A Delsarte–Yudin test of the Witting polytope as a ground state of 1/r³ on ℂP³

N = 40 pure states of a system with 4 levels act as classical particles. Unit vectors x and y have the distance r = √(1 − |⟨x,y⟩|²). The energy E sums 1/r³ over all 780 pairs, and E₀ is its minimum. The candidate is the 40 complex lines through the roots of E₈, taken as an Eisenstein lattice.

Bounds are rounded outwards (lower ones down, upper ones up).

Squared overlaps of different lines are 0 or 1/3. The lines form a tight frame, so those with one line sum to 40/4 = 10, and 27 are 1/3.

With t = |⟨x,y⟩|², a pair has f(t) = 1/(1 − t)^(3/2). The zonal polynomials of ℂP³ are P₁ = (4t − 1)/3, P₂ = (15t² − 10t + 1)/6, P₃ = (56t³ − 63t² + 18t − 1)/10, P₄ = (210t⁴ − 336t³ + 168t² − 28t + 1)/15, … Decimals are calculated from unrounded values, and then rounded.
t | partners n | f | P₁ | P₂ | P₃ | P₄
0 | 12 | 1 | −1/3 | 1/6 | −1/10 | 1/15
1/3 | 27 | 1.8371173 | 1/9 | −1/9 | 1/135 | 13/405
So E/N = ½ Σ n f = 30.801084. The candidate's structure factors S_k = 1 + Σ n P_k are S₁ = 0, S₂ = 0, S₃ = 0, S₄ = 8/3, so it's a 3-design. Any configuration's S_k are sums of squares, and for h = Σ c_k P_k,
2E/N = 40c₀ − h(1) + Σ n (f − h) + Σ_(k≥1) c_k S_k.
A bound needs h ≤ f and c₁, c₂, … ≥ 0.

Equality needs h to touch f at each of the candidate's values of t, tangentially except at 0. That takes degree 2, which the design's strength covers. The divided differences of f at 0, 1/3, 1/3 are
order 0: 1, 1.8371173, 1.8371173
order 1: 2.5113519, 4.1335139
order 2: 4.8664861
Newton's products expand as
t = 1/4 + (3/4) P₁
t(t − 1/3) = 1/60 + (1/4) P₁ + (2/5) P₂
So h = 1.7089461 + 3.1001355 P₁ + 1.9465944 P₂. The slack f − h = t(t − 1/3)² f⁽³⁾(ξ)/6 is nonnegative, like every derivative of f.

Hence E₀/N ≥ (40c₀ − h(1))/2 ≈ (40 × 1.7089461 − 6.755676)/2. Both slack sums vanish exactly on the candidate, so it is a ground state, and 30.80108 ≤ E₀/N ≤ 30.80109. Newton's products have no negative coefficient on P₁, P₂, …, so the proof works for every f with nonnegative derivatives: the candidate is universally optimal in Cohn and Kumar's sense.

Lower degrees give 28.9 (degree 1, contacts at 0.231).